Moment hierarchy for the spin-3/2 Heisenberg model on the rectangular lattice, J = (0.3, 1)

Spins 3/2 sit on the infinite rectangular lattice (a square lattice of coupled chains). Its 2D cell has one site (A), and A(1,0) is A shifted by (1,0) cells. Each cell's two bonds form two symmetry classes:
class 1, J₁ = 0.3: A–A(1,0) (making chains)
class 2, J₂ = 1: A–A(0,1) (making chains)
H = Σ J Sᵢ·Sⱼ counts each bond once, with ħ = 1. Bound the ground-state energy per site, e.

Bounds and proved ranges are rounded outwards (lower ends down, upper ends up), and a tiny safety margin can shift even round values. Gaps and percentages come from the printed numbers.

Let c₁, c₂ be the means of ⟨S·S⟩ over each class. Then e = 0.3 c₁ + c₂. Squares give a first bound. Their four-spin terms cancel by S×S = iS, and an unbonded pair is given its extreme S·S.
Let S be A's spin, and L₁ the sum over A(1,0), A(−1,0) and L₂ the sum over A(0,1), A(0,−1). For U = −4.69 S − 0.41 L₁ − 1.5 L₂ + iS×(0.28 L₁ + L₂) and V = 7.04 + S·(0.28 L₁ + L₂),
  0 ≤ U†·U + V² = 132.046975 + 10.1066 S·L₁ + 33.53 S·L₂ + 0.4621 L₁² + 3.33 L₁·L₂ + 6L₂².
On average S·L₁ = 2c₁, S·L₂ = 2c₂, L₁² ≤ 12, L₁·L₂ ≤ 9 and L₂² ≤ 12, so 20.2132 c₁ + 67.06 c₂ ≥ −239.562175.
Multiplying by 0.01484 gives e ≥ −3.55511 + R, with the remainder R = 0.00004 c₁ + 0.00483 c₂ (rounded away from zero). Since c₁ ≥ −15/4 and c₂ ≥ −15/4, R ≥ −0.01827. So e ≥ −3.5734.

Any state bounds e from above. These repeat a unit along the given cell vectors, perhaps with commuting or disjoint gates on top, so that interval arithmetic can evaluate them on the infinite lattice.
optimized unit | repeated by | e ≤
two unentangled spins | (1,1) (1,−1) | −2.925 + 10⁻⁶
two spins with 4 commuting gates exp(−iθSᶻSᶻ), one a bond, in local axes | (1,1) (1,−1) | −3.2608
one 8-site cluster | (2,−2) (1,3) | −3.2353
one 8-site and one 6-site cluster joined by four 2-site gates | (4,−2) (1,3) | −3.2880

The matrix ⟨P†Q⟩ over any list of operators is positive semidefinite in every state. A ground state averaged over symmetries keeps its energy, so entries can be equated under translations and 4 point operations, and many vanish or coincide by spin symmetries and time reversal. Optimizing over the remaining entries, or moments, is a semidefinite program, whose dual certificate is verified in interval arithmetic. The list is centred on A, with 1 included, and reach is the sum of an operator's sites' distances from the centre, in bonds. For example, with A, A(1,0), A(0,1) as sites 0 to 2, the matrix's real part, summed over components, includes
P \ Q | S₀ | S₁ | S₂ | iS₀×S₁ | iS₀×S₂
S₀ | 15/4 | c₁ | c₂ | −c₁ | −c₂
S₁ | c₁ | 15/4 | ⟨S₁·S₂⟩ | c₁ | 0
S₂ | c₂ | ⟨S₁·S₂⟩ | 15/4 | 0 | c₂
iS₀×S₁ | −c₁ | c₁ | 0 | 225/16 − c₁ − ⟨(S₀·S₁)²⟩ | (15/4)⟨S₁·S₂⟩ − Re⟨(S₀·S₁)(S₀·S₂)⟩
iS₀×S₂ | −c₂ | 0 | c₂ | (15/4)⟨S₁·S₂⟩ − Re⟨(S₀·S₁)(S₀·S₂)⟩ | 225/16 − c₂ − ⟨(S₀·S₂)²⟩

rung | operators added (how many) | moments | e ≥ | relative gap to −3.2880 | uncertified c₁, c₂ | seconds
1 | Sᵢ to reach 1 (5) | 5 | −4.8751 | 48% | −3.75, −3.75 | <0.1
2 | Sᵢ to reach 6 (85) | 90 | −4.8751 | 48% | −3.75, −3.75 | <0.1
3 | Sᵢ·Sⱼ on bonds to reach 7 (64) | 188 | −4.8751 | 48% | −3.75, −3.75 | 0.1
4 | Sᵢ×Sⱼ on bonds to reach 7 (64) | 371 | −3.4035 | 3.5% | −2.14, −2.76 | 0.5
5 | rank-2 SᵢSⱼ on bonds to reach 7 (64) | 371 | −3.4035 | 3.5% | −2.14, −2.76 | 0.5
6 | products of spins two steps apart to reach 2 (42) | 671 | −3.3833 | 2.9% | −2.11, −2.75 | 0.8
7 | three-spin products to reach 4 (88) | 1365 | −3.3681 | 2.4% | −2.10, −2.74 | 2
8 | Sᵢ to reach 8 (145); Sᵢ·Sⱼ on bonds to reach 15 (256); Sᵢ×Sⱼ on bonds to reach 11 (144); rank-2 SᵢSⱼ on bonds to reach 15 (256); products of spins two steps apart to reach 6 (282); three-spin products to reach 5 (136) | 4889 | −3.3611 | 2.2% | −2.10, −2.73 | 86
Rank 2 is the symmetric traceless part of the tensor product, and pairs two steps apart get all three products. Three-spin products live on connected triples, as Sᵢ(Sⱼ·Sₖ) and Sᵢ·(Sⱼ×Sₖ). The levels of a two-arm star require 2c₁ ≥ −6, but rungs 1, 2 and 3 have −7.50, −7.50 and −7.50. Rung 4 has −4.28.

Starting from rung 7's −3.3681, each group of operators is either dropped or extended by one shell, and the extensions' gains were used to choose rung 8:
operators | e ≥ if dropped | next reach (how many) | moments | e ≥ if extended
Sᵢ | −3.4112 | 7 (113) | 1542 | −3.3672
Sᵢ·Sⱼ on bonds | −3.3738 | 9 (100) | 1466 | −3.3681
Sᵢ×Sⱼ on bonds | −3.4077 | 9 (100) | 1565 | −3.3664
rank-2 SᵢSⱼ on bonds | −3.3681 | 9 (100) | 1666 | −3.3681
products of spins two steps apart | −3.3754 | 4 (138) | 1713 | −3.3663
three-spin products | −3.3833 | 5 (136) | 1893 | −3.3674
Dropping Sᵢ costs most, 0.0431 or 54% of that rung's gap.

Rung 8 raises the −3.5734 worked out above to −3.3611, with a separate certificate that isn't printed. So −3.3611 ≤ e ≤ −3.2880, which is 0.3630 to 0.4361 below the unentangled state's −2.925. Quantum Monte Carlo on 900 sites at temperature 1/20 gives an uncertified −3.3415 ± 0.0008, 27% of the way from the lower bound to the upper. Minimizing and maximizing a mean under rung 7 and e ≤ −3.2880 bounds it too.
symmetry-averaged mean | rung 8, uncertified | best trial state | proved range
c₁ | −2.102 | −1.898 | −2.472 to −1.513
c₂ | −2.730 | −2.719 | −2.834 to −2.546
S·S on A–A(1,1) (2 steps) | 1.936 | not run | 1.431 to 2.182
S·S on A–A(2,0) (2 steps) | 1.774 | not run | 0.557 to 2.165
S·S on A–A(2,1) (3 steps) | −1.778 | not run | −2.267 to −0.548
S·S on A–A(1,2) (3 steps) | −1.875 | not run | −2.269 to −1.288
S·S on A–A(2,2) (4 steps) | 1.762 | not run | not run

At other values of J₁, rung 7 and a state with commuting gates, its repeating unit and angles chosen afresh for each row, give these bounds, beside the rung's uncertified means:
J₁ | e ≥ | e ≤ | relative gap | c₁ | c₂ | S·S on A–A(1,1)
−0.3 | −3.3373 | −3.2370 | 3.1% | 1.92 | −2.76 | −1.96
−0.1 | −2.9826 | −2.8437 | 4.9% | 1.53 | −2.83 | −1.55
0.1 | −2.9862 | −2.8466 | 4.9% | −1.61 | −2.82 | 1.55
0.5 | −3.8104 | −3.7043 | 2.9% | −2.30 | −2.66 | 2.05
0.7 | −4.2818 | −4.1683 | 2.7% | −2.41 | −2.60 | 2.09
1.1 | −5.2733 | −5.1357 | 2.7% | −2.53 | −2.48 | 2.11